The kinetic energy of HAlF⁺ from density matrices under an energy cap

HAlF⁺ is linear, in the order H–Al–F along z. It has Al–H = 1.55 Å and Al–F = 1.62 Å. Ĥ is the Coulomb Hamiltonian of 10 electrons (12 more are frozen) in 9 orbitals: 5σ² 6σ² 2π⁴ 7σ² of Hartree–Fock (RHF) in cc-pVDZ, and the 4 virtual combinations closest to the STO-3G space. Its rounded integrals define a finite-basis problem, not the continuum one. Energies are in mEh, with totals counted from E(RHF) = −341.693 Eh. The Fock levels are 5σ −1810 (91% on F), 6σ −931 (82% on F), 2π −880 (96% on F), 7σ −789 (50% on H), 3π −85 (95% on Al), 8σ −79 (62% on Al) and 9σ 374 (68% on Al). Percentages are uncertified weights of orbitals on atoms and, below, of vectors in excitations i → a of the RHF determinant (only the largest are listed).

ψ is the lowest of 1436 ¹A₁ states (in C₂v), and A is the kinetic energy, ½Σp² over the 10 active electrons (in Eh). Operators are projected on these states. Enclose ⟨A⟩ in ψ by semidefinite programs over the 570 elements of the one- and two-electron density matrices, given the electron number N, the spin S and an upper bound U on the energy. Bounds are rounded outwards. Widths are taken from the printed bounds; other table entries, intermediate steps and diagnostics use unrounded values.

The one-electron matrix of A has the rounded eigenvalues 0.72, 1.32 (×2), 1.55, 1.88, 3.25 (×2), 3.57, 4.92. Filling the unrounded ones from either end with 5 pairs gives A₋ = 13.5 ≤ A ≤ A₊ = 33.8. Shell by shell, RHF gives 2×3.904 (5σ) + 2×2.964 (6σ) + 4×2.971 (2π) + 2×0.999 (7σ) ≈ 27.62. Every state has ⟨O†O⟩ ≥ 0 for O ~ aa (D), a†a† (Q) and a†a (G), and ⟨O†O + OO†⟩ ≥ 0 for aaa (T1) and a†aa (T2). For O ~ a†a that keep its spin and spatial symmetry, the eigenstate ψ also obeys 12 Brillouin equations ⟨[Ĥ, O]⟩ = 0 (B) and, being the lowest, stability, ⟨[O†, [Ĥ, O]]⟩ ≥ 0 (St). So ⟨A⟩ lies between the extremes of A over all density matrices that pass these tests and have ⟨Ĥ⟩ ≤ U; no gap is needed. With U = −42.88, from full CI, verified dual solutions give these intervals, whose widths are in units of 0.145, the distance from RHF's 27.618 to the uncertified true 27.473:
conditions | largest block | seconds | energy ≥ | ⟨A⟩ | width
D and occupations ≤ 2 | 21 | 0.29 | −5326 | [18.7, 33.8] | 100
DQ | 21 | 0.36 | −154 | [24.5, 28.4] | 27
DQG | 33 | 0.83 | −46.8 | [27.15, 27.76] | 4.2
DQG + B | 33 | 0.74 | −46.8 | [27.37, 27.54] | 1.2
DQG + T1 + T2 | 245 | 25 | −42.980 | [27.424, 27.521] | 0.67
DQG + T1 + T2 + B | 245 | 23 | −42.980 | [27.459, 27.485] | 0.18

B removes 72% of the DQG width. It cannot raise the energy bound, since the relaxed set is closed under orbital rotations. T1 and T2 take the distance from that bound to U from 3.92 to 0.1, for which a square-root law predicts a width of 0.61×√(0.1/3.92) ≈ 0.097; it is 0.097. Keeping occupations between 0 and 2, DQG + B gives [27.34, 27.62] without D, [27.30, 27.59] without Q and [24.9, 27.7] without G.

On states of this N and S, with the squares O†O sorted by O's spin, the DQG certificates read, with rounded multipliers, A − 27.15 ⪰ 0.0382(U − Ĥ) + squares, whose mean in ψ includes 73% from singlet G, 9.6% from triplet G and 5.9% from singlet D; and 27.76 − A ⪰ 0.0390(U − Ĥ) + squares, whose mean in ψ includes 65% from singlet G, 13% from triplet G and 8.9% from singlet D. DQG's extreme one-electron density matrices (uncertified) differ most in:
element | of A | at the minimum | in ψ | at the maximum
2π–3π | 0.68 | −0.089 | −0.042 | −0.002
7σ–8σ | 0.48 | −0.018 | 0.010 | 0.054
5σ–9σ | 1.06 | −0.023 | 0.001 | 0.026
5σ–8σ | 0.76 | −0.026 | −0.002 | 0.021
The minimum has |⟨[Ĥ, O]⟩| = 110 for the rotation of 5σ into 9σ, and a violated doublet T2 condition, led by a†(7σ) a(7σ) a(8σ). The maximum has |⟨[Ĥ, O]⟩| = 110 for the rotation of 5σ into 9σ, and a violated doublet T2 condition, led by a†(7σ) a(7σ) a(8σ).

Looser caps give these intervals, beside the extremes over genuine states under the same cap:
cap U | all ¹A₁ states (uncertified) | DQG | DQG + B | DQG + B + St
none | – | [13.5, 33.8] | [14.9, 32.9] | [21.5, 30.1]
0 (RHF) | [26.5, 28.5] | [26.4, 28.6] | [27.16, 27.77] | [27.16, 27.76]
−40.3 (CISD) | [27.23, 27.72] | [27.07, 27.85] | [27.35, 27.57] | [27.35, 27.57]
−42.88 (full CI) | [27.459, 27.487] | [27.15, 27.76] | [27.37, 27.54] | [27.37, 27.54]

Under the RHF and CISD caps, DQG + B gives a narrower interval than perfect knowledge of which density matrices belong to states would. With no cap, B and St leave 42% of DQG's interval, and B alone 89%. The RHF value, 27.6176, is first excluded by DQG + B, and DQG + T1 + T2 + B proves that correlation in this space lowers ⟨A⟩ by 0.132 to 0.159 Eh.